Three-index conditions on a few orbitals: [4]radialene (C₈H₈), (8e, 8o)

The model geometry is planar D4h, with these bond lengths in Å: C1–C2, C3–C4, C5–C6, C7–C8 1.33; C2–C3, C2–C7, C3–C5, C5–C7 1.48; C1–H1, C1–H2, C4–H3, C4–H4, C6–H5, C6–H6, C8–H7, C8–H8 1.08. Angle: H1–C1–C2 122°. H is the Coulomb Hamiltonian of 8 electrons in the 8 natural orbitals of a ¹Ag CASSCF/6-31G solution, with 24 inner orbitals (9 ag, 3 b₃g, 6 b₁u, 6 b₂u) kept full. This finite model is defined by its integrals in double precision, and its lower bounds say nothing about the continuum.

Orbitals (D2h labels; main atomic weights):
1 (b₃u): π(C–C); C2/C3/C5/C7 2p 76%, C1/C4/C6/C8 2p 24%
2 (b₁g): π(C3–C4, C7–C8); C4/C8 2p 52%, C3/C7 2p 48%
3 (b₂g): π(C1–C2, C5–C6); C1/C6 2p 52%, C2/C5 2p 48%
4 (b₃u): nonbonding π; C1/C4/C6/C8 2p 74%, C2/C3/C5/C7 2p 25%
5 (b₃u): nonbonding π; C1/C4/C6/C8 2p 76%, C2/C3/C5/C7 2p 24%
6 (b₁g): π*(C3–C4, C7–C8); C3/C7 2p 52%, C4/C8 2p 48%
7 (b₂g): π*(C1–C2, C5–C6); C2/C5 2p 52%, C1/C6 2p 48%
8 (b₃u): π*(C–C); C2/C3/C5/C7 2p 74%, C1/C4/C6/C8 2p 25%

The determinant Φ with occupations |22220000⟩ lies at −307.3707 hartree. E is H's lowest singlet eigenvalue, in millihartree (mEh) from there, and −E will be called the correlation energy. On which orbitals must T1 and T2′ be imposed to mend the DQG lower bound?

Energy bounds are rounded outwards (lower ones down, upper ones up). The gaps and percentages that follow come from the printed numbers.

⟨H⟩ is linear in the one- and two-electron density matrices (the moments), so its minimum under conditions that every state obeys is a lower bound, here certified in interval arithmetic. The minimizing moments are called the optimum. With annihilators a, occupations n = a†a and their total N, ⟨B†B⟩ ≥ 0 for any linear combination B of monomials aa (D), a†a† (Q) or a†a (G). For aaa (T1) or a†aa (T2), the three-electron terms cancel in ⟨B†B + BB†⟩ ≥ 0. T2′ is ⟨B†B + CC†⟩ ≥ 0, where C is of type a†aa and B adds single annihilators to it. The moments are spin-invariant, and obey the sum rules ⟨X(N − 8)⟩ = ⟨XS_z⟩ = 0 for X = 1 or a†a.

Full CI (492 ¹Ag functions) gives a state Ψ with the leading weights |22220000⟩ 0.815, |21211100⟩ 0.025, |22111010⟩ 0.025, |22202000⟩ 0.023, |20220200⟩ 0.011, |22020020⟩ 0.011 and occupations 1.946, 1.904, 1.904, 1.851, 0.164, 0.092, 0.092, 0.047. Ψ proves E ≤ −122.415 and is numerically exact, so a lower bound's gap to that is its own slack. DQG gives E ≥ −133.98 in 0.3 s, a gap of 11.565 mEh, or 9.4% of the correlation energy.

Restricted to k orbitals, T1 and T2′ are matrices with one row for each operator, or k(2k² − k + 1) spin-adapted rows. The DQG optimum, with (uncertified) occupations 1.942, 1.898, 1.898, 1.817, 0.198, 0.098, 0.098, 0.052, violates them by over 10⁻⁵ on 3 of the 28 pairs, 29 of the 56 triples and 69 of the 70 quadruples of orbitals. An eigenvalue is the least value of a condition's mean square over B with coefficients of norm 1. Each line below adds the conditions on one of the most violated sets to DQG, or on all sets of a size at once, as separate matrices.
orbitals | rows | lowest eigenvalue | E ≥ | DQG gap closed
{2,7} | 14 | −0.0051 | −133.97 | 0.1%
{3,6} | 14 | −0.0051 | −133.97 | 0.1%
{2,3,4} | 48 | −0.0099 | −133.94 | 0.3%
{2,6,7} | 48 | −0.0087 | −133.91 | 0.6%
{3,6,7} | 48 | −0.0087 | −133.91 | 0.6%
{2,3,6,7} | 116 | −0.029 | −133.05 | 8.0%
{1,2,3,4} | 116 | −0.016 | −133.80 | 1.6%
{5,6,7,8} | 116 | −0.011 | −133.76 | 1.9%
{1,4,5,8} | 116 | −0.011 | −133.66 | 2.8%
all pairs | 392 | – | −133.92 | 0.5%
all triples | 2688 | – | −133.64 | 2.9%
all quadruples | 8120 | – | −132.03 | 17%

Now grow the best of those quadruples, 2 [π(C3–C4, C7–C8)], 3 [π(C1–C2, C5–C6)], 6 [π*(C3–C4, C7–C8)] and 7 [π*(C1–C2, C5–C6)], by adding each time the orbital that exposes the lowest eigenvalue. The DQG optimum violates T1 on the set. Take B₁ = a₇↓a₇↑a₆↑, B₂ = a₆↑a₃↓a₃↑, B₃ = a₇↓a₃↑a₂↑ and B₄ = a₇↑a₃↑a₂↓ (braces are anticommutators).
rounded mean of | Ψ | DQG
{B₁†, B₁} = n₆↑n₇↑n₇↓ + (1−n₆↑)(1−n₇↑)(1−n₇↓) = 1 − n₆↑ − n₇↑ − n₇↓ + n₆↑n₇↑ + n₆↑n₇↓ + n₇↑n₇↓ | 0.8890 | 0.9491
{B₂†, B₂} = n₃↑n₃↓n₆↑ + (1−n₃↑)(1−n₃↓)(1−n₆↑) | 0.0653 | 0.0361
{B₃†, B₃} = n₂↑n₃↑n₇↓ + (1−n₂↑)(1−n₃↑)(1−n₇↓) | 0.0202 | 0.0110
{B₄†, B₄} = n₂↓n₃↑n₇↑ + (1−n₂↓)(1−n₃↑)(1−n₇↑) | 0.0200 | 0.0110
{B₁†, B₂} = [n₆↑ + (1−n₆↑)]a†₇↑a†₇↓a₃↓a₃↑ = a†₇↑a†₇↓a₃↓a₃↑ | −0.1108 | −0.1267
{B₁†, B₃} = [n₇↓ + (1−n₇↓)]a†₆↑a†₇↑a₃↑a₂↑ = a†₆↑a†₇↑a₃↑a₂↑ | −0.0198 | −0.0028
{B₁†, B₄} = −[n₇↑ + (1−n₇↑)]a†₆↑a†₇↓a₃↑a₂↓ = −a†₆↑a†₇↓a₃↑a₂↓ | 0.0156 | −0.0289
{B₂†, B₃} = −[n₃↑ + (1−n₃↑)]a†₃↓a†₆↑a₇↓a₂↑ = −a†₃↓a†₆↑a₇↓a₂↑ | 0.0096 | 0.0131
{B₂†, B₄} = −[n₃↑ + (1−n₃↑)]a†₃↓a†₆↑a₇↑a₂↓ = −a†₃↓a†₆↑a₇↑a₂↓ | −0.0107 | −0.0017
{B₃†, B₄} = [n₃↑ + (1−n₃↑)]a†₂↑a†₇↓a₇↑a₂↓ = a†₂↑a†₇↓a₇↑a₂↓ | −0.0006 | 0.0061
For B = B₁ + 5B₂ − 6B₃ + 5B₄, the last column gives ⟨B†B + BB†⟩ = 0.9491 + 25×0.0361 + 36×0.0110 + 25×0.0110 − 10×0.1267 + 12×0.0028 − 10×0.0289 − 60×0.0131 − 50×0.0017 − 60×0.0061 = −0.2368, against 1.9593 in Ψ.
The DQG optimum violates T2′ on the set. Take B₁ = a†₆↓a₇↑a₃↓ and B₂ = a†₆↑a₇↑a₃↑.
rounded mean of | Ψ | DQG
{B₁†, B₁} = n₃↓(1−n₆↓)n₇↑ + (1−n₃↓)n₆↓(1−n₇↑) = n₆↓ − n₃↓n₆↓ + n₃↓n₇↑ − n₆↓n₇↑ | 0.0203 | 0.0034
{B₂†, B₂} = n₃↑(1−n₆↑)n₇↑ + (1−n₃↑)n₆↑(1−n₇↑) | 0.0202 | 0.0008
{B₁†, B₂} = −[n₇↑ + (1−n₇↑)]a†₃↓a†₆↑a₆↓a₃↑ = −a†₃↓a†₆↑a₆↓a₃↑ | 0.0006 | −0.0061
In the last column the cross term's size exceeds the Cauchy–Schwarz limit √(0.0034×0.0008) = 0.0016. For B = B₁ + B₂, ⟨B†B + BB†⟩ = 0.0034 + 0.0008 − 2×0.0061 = −0.0080, against 0.0417 in Ψ. With 116 rows on {2,3,6,7} (0.4 s), E ≥ −133.05: 8.0% of the DQG gap is closed.

Adding orbital 1, 4, 5 or 8 would expose an eigenvalue of −0.0087, −0.0052, −0.0054 or −0.0044, so 1 [π(C–C)] is next. The previous optimum violates T1 on the enlarged set. Take B₁ = a₃↑a₂↓a₁↑, B₂ = a₃↓a₂↑a₁↑, B₃ = a₇↑a₆↓a₁↑ and B₄ = a₇↓a₆↑a₁↑.
rounded mean of | Ψ | optimum
{B₁†, B₁} = n₁↑n₂↓n₃↑ + (1−n₁↑)(1−n₂↓)(1−n₃↑) = 1 − n₁↑ − n₂↓ − n₃↑ + n₁↑n₂↓ + n₁↑n₃↑ + n₂↓n₃↑ | 0.8889 | 0.9065
{B₂†, B₂} = n₁↑n₂↑n₃↓ + (1−n₁↑)(1−n₂↑)(1−n₃↓) | 0.8889 | 0.9065
{B₃†, B₃} = n₁↑n₆↓n₇↑ + (1−n₁↑)(1−n₆↓)(1−n₇↑) | 0.0139 | 0.0027
{B₄†, B₄} = n₁↑n₆↑n₇↓ + (1−n₁↑)(1−n₆↑)(1−n₇↓) | 0.0139 | 0.0027
{B₁†, B₂} = [n₁↑ + (1−n₁↑)]a†₂↓a†₃↑a₃↓a₂↑ = a†₂↓a†₃↑a₃↓a₂↑ | 0.0001 | −0.0015
{B₁†, B₃} = [n₁↑ + (1−n₁↑)]a†₂↓a†₃↑a₇↑a₆↓ = a†₂↓a†₃↑a₇↑a₆↓ | −0.0041 | −0.0226
{B₁†, B₄} = [n₁↑ + (1−n₁↑)]a†₂↓a†₃↑a₇↓a₆↑ = a†₂↓a†₃↑a₇↓a₆↑ | −0.0156 | 0.0230
{B₂†, B₃} = [n₁↑ + (1−n₁↑)]a†₂↑a†₃↓a₇↑a₆↓ = a†₂↑a†₃↓a₇↑a₆↓ | −0.0156 | 0.0230
{B₂†, B₄} = [n₁↑ + (1−n₁↑)]a†₂↑a†₃↓a₇↓a₆↑ = a†₂↑a†₃↓a₇↓a₆↑ | −0.0041 | −0.0226
{B₃†, B₄} = [n₁↑ + (1−n₁↑)]a†₆↓a†₇↑a₇↓a₆↑ = a†₆↓a†₇↑a₇↓a₆↑ | 0.0000 | 0.0013
For B = B₁ − B₂ + 15B₃ − 15B₄, the last column gives ⟨B†B + BB†⟩ = 0.9065 + 0.9065 + 225×0.0027 + 225×0.0027 + 2×0.0015 − 30×0.0226 − 30×0.0230 − 30×0.0230 − 30×0.0226 − 450×0.0013 = −0.2900, against 8.7226 in Ψ.
The previous optimum violates T2′ on the enlarged set. Take B₁ = a†₁↓a₇↓a₂↑ and B₂ = a†₂↓a₇↓a₁↑.
rounded mean of | Ψ | optimum
{B₁†, B₁} = (1−n₁↓)n₂↑n₇↓ + n₁↓(1−n₂↑)(1−n₇↓) = n₁↓ − n₁↓n₂↑ − n₁↓n₇↓ + n₂↑n₇↓ | 0.0456 | 0.0473
{B₂†, B₂} = n₁↑(1−n₂↓)n₇↓ + (1−n₁↑)n₂↓(1−n₇↓) | 0.0142 | 0.0005
{B₁†, B₂} = −[n₇↓ + (1−n₇↓)]a†₂↑a†₂↓a₁↓a₁↑ = −a†₂↑a†₂↓a₁↓a₁↑ | −0.0074 | −0.0114
In the last column the cross term's size exceeds the Cauchy–Schwarz limit √(0.0473×0.0005) = 0.0049. For B = B₁ + 3B₂, ⟨B†B + BB†⟩ = 0.0473 + 9×0.0005 − 6×0.0114 = −0.0166, against 0.1290 in Ψ. With 230 rows on {1,2,3,6,7} (0.5 s), E ≥ −132.83: 9.9% of the DQG gap is closed.

Adding orbital 4, 5 or 8 would expose an eigenvalue of −0.010, −0.0054 or −0.011, so 8 [π*(C–C)] is next. The previous optimum violates T2′ on the enlarged set. Take B₁ = a†₂↑a₈↑a₇↑, B₂ = a†₈↓a₆↑a₃↓, B₃ = a†₆↓a₇↑a₁↓ and B₄ = a†₆↓a₈↑a₃↓, with {B₁†, B₂} = {B₂†, B₃} = 0.
rounded mean of | Ψ | optimum
{B₁†, B₁} = (1−n₂↑)n₇↑n₈↑ + n₂↑(1−n₇↑)(1−n₈↑) = n₂↑ − n₂↑n₇↑ − n₂↑n₈↑ + n₇↑n₈↑ | 0.89320 | 0.90519
{B₂†, B₂} = n₃↓n₆↑(1−n₈↓) + (1−n₃↓)(1−n₆↑)n₈↓ | 0.04398 | 0.03730
{B₃†, B₃} = n₁↓(1−n₆↓)n₇↑ + (1−n₁↓)n₆↓(1−n₇↑) | 0.04338 | 0.03687
{B₄†, B₄} = n₃↓(1−n₆↓)n₈↑ + (1−n₃↓)n₆↓(1−n₈↑) | 0.01311 | 0.00843
{B₁†, B₃} = −[n₇↑ + (1−n₇↑)]a†₆↓a†₈↑a₂↑a₁↓ = −a†₆↓a†₈↑a₂↑a₁↓ | 0.04221 | 0.06526
{B₁†, B₄} = −[n₈↑ + (1−n₈↑)]a†₆↓a†₇↑a₃↓a₂↑ = −a†₆↓a†₇↑a₃↓a₂↑ | 0.01564 | −0.02181
{B₂†, B₄} = −[n₃↓ + (1−n₃↓)]a†₆↑a†₆↓a₈↓a₈↑ = −a†₆↑a†₆↓a₈↓a₈↑ | −0.00608 | −0.00792
{B₃†, B₄} = [(1−n₆↓) + n₆↓]a†₁↓a†₇↑a₈↑a₃↓ = a†₁↓a†₇↑a₈↑a₃↓ | 0.01136 | 0.01342
For B = B₁ + 3B₂ − 6B₃ + 14B₄, the last column gives ⟨B†B + BB†⟩ = 0.90519 + 9×0.03730 + 36×0.03687 + 196×0.00843 − 12×0.06526 − 28×0.02181 − 84×0.00792 − 168×0.01342 = −0.09315, against 2.93246 in Ψ. With 402 rows on {1,2,3,6,7,8} (0.7 s), E ≥ −131.63: 20% of the DQG gap is closed.

Adding orbital 4 or 5 would expose an eigenvalue of −0.013 or −0.013, so 4 [nonbonding π] is next. The previous optimum violates T1 on the enlarged set. Take B₁ = a₈↑a₄↑a₁↑, B₂ = a₇↑a₄↑a₃↑ and B₃ = a₆↑a₄↑a₂↑.
rounded mean of | Ψ | optimum
{B₁†, B₁} = n₁↑n₄↑n₈↑ + (1−n₁↑)(1−n₄↑)(1−n₈↑) = 1 − n₁↑ − n₄↑ − n₈↑ + n₁↑n₄↑ + n₁↑n₈↑ + n₄↑n₈↑ | 0.0111 | 0.0138
{B₂†, B₂} = n₃↑n₄↑n₇↑ + (1−n₃↑)(1−n₄↑)(1−n₇↑) | 0.0064 | 0.0025
{B₃†, B₃} = n₂↑n₄↑n₆↑ + (1−n₂↑)(1−n₄↑)(1−n₆↑) | 0.0064 | 0.0025
{B₁†, B₂} = [n₄↑ + (1−n₄↑)]a†₁↑a†₈↑a₇↑a₃↑ = a†₁↑a†₈↑a₇↑a₃↑ | 0.0056 | 0.0054
{B₁†, B₃} = [n₄↑ + (1−n₄↑)]a†₁↑a†₈↑a₆↑a₂↑ = a†₁↑a†₈↑a₆↑a₂↑ | −0.0056 | −0.0054
{B₂†, B₃} = [n₄↑ + (1−n₄↑)]a†₃↑a†₇↑a₆↑a₂↑ = a†₃↑a†₇↑a₆↑a₂↑ | 0.0000 | 0.0002
For B = B₁ − B₂ + B₃, the last column gives ⟨B†B + BB†⟩ = 0.0138 + 0.0025 + 0.0025 − 2×0.0054 − 2×0.0054 − 2×0.0002 = −0.0032, against 0.0015 in Ψ.
The previous optimum violates T2′ on the enlarged set. Take B₁ = a†₄↓a₃↑a₂↑, B₂ = a†₂↓a₃↑a₁↑, B₃ = a†₃↓a₄↑a₂↑ and B₄ = a†₂↓a₄↑a₃↑, with {B₂†, B₃} = 0.
rounded mean of | Ψ | optimum
{B₁†, B₁} = n₂↑n₃↑(1−n₄↓) + (1−n₂↑)(1−n₃↑)n₄↓ = n₄↓ + n₂↑n₃↑ − n₂↑n₄↓ − n₃↑n₄↓ | 0.0395 | 0.0624
{B₂†, B₂} = n₁↑(1−n₂↓)n₃↑ + (1−n₁↑)n₂↓(1−n₃↑) | 0.0394 | 0.0313
{B₃†, B₃} = n₂↑(1−n₃↓)n₄↑ + (1−n₂↑)n₃↓(1−n₄↑) | 0.0302 | 0.0230
{B₄†, B₄} = (1−n₂↓)n₃↑n₄↑ + n₂↓(1−n₃↑)(1−n₄↑) | 0.0302 | 0.0230
{B₁†, B₂} = −[n₃↑ + (1−n₃↑)]a†₂↑a†₂↓a₄↓a₁↑ = −a†₂↑a†₂↓a₄↓a₁↑ | 0.0080 | 0.0055
{B₁†, B₃} = −[n₂↑ + (1−n₂↑)]a†₃↑a†₃↓a₄↓a₄↑ = −a†₃↑a†₃↓a₄↓a₄↑ | −0.0178 | −0.0243
{B₁†, B₄} = [n₃↑ + (1−n₃↑)]a†₂↑a†₂↓a₄↓a₄↑ = a†₂↑a†₂↓a₄↓a₄↑ | 0.0178 | 0.0243
{B₂†, B₄} = −[(1−n₂↓)n₃↑ − n₂↓(1−n₃↑)]a†₁↑a₄↑ = (n₂↓ − n₃↑)a†₁↑a₄↑ | −0.0091 | −0.0145
{B₃†, B₄} = −[n₄↑ + (1−n₄↑)]a†₂↑a†₂↓a₃↓a₃↑ = −a†₂↑a†₂↓a₃↓a₃↑ | −0.0024 | 0.0024
For B = B₁ − B₂ + B₃ − 2B₄, the last column gives ⟨B†B + BB†⟩ = 0.0624 + 0.0313 + 0.0230 + 4×0.0230 − 2×0.0055 − 2×0.0243 − 4×0.0243 − 4×0.0145 − 4×0.0024 = −0.0157, against 0.0803 in Ψ. With 644 rows on {1,2,3,4,6,7,8} (1.4 s), E ≥ −128.88: 44% of the DQG gap is closed.

Orbital 5 [nonbonding π] comes last. With 968 rows on {1,2,3,4,5,6,7,8} (3.4 s), E ≥ −122.725: 97% of the DQG gap is closed, and 0.310 mEh (0.25% of the correlation energy) is left.

Leaving one orbital out loses part of the full gain, from DQG to T1 and T2′ on all orbitals:
orbital | occupation in Ψ | E ≥ | share of the full gain lost
1 [π(C–C)] | 1.946 | −128.19 | 49%
2 [π(C3–C4, C7–C8)] | 1.904 | −127.09 | 39%
3 [π(C1–C2, C5–C6)] | 1.904 | −127.09 | 39%
4 [nonbonding π] | 1.851 | −128.50 | 51%
5 [nonbonding π] | 0.164 | −128.88 | 55%
6 [π*(C3–C4, C7–C8)] | 0.092 | −127.11 | 39%
7 [π*(C1–C2, C5–C6)] | 0.092 | −127.11 | 39%
8 [π*(C–C)] | 0.047 | −128.05 | 47%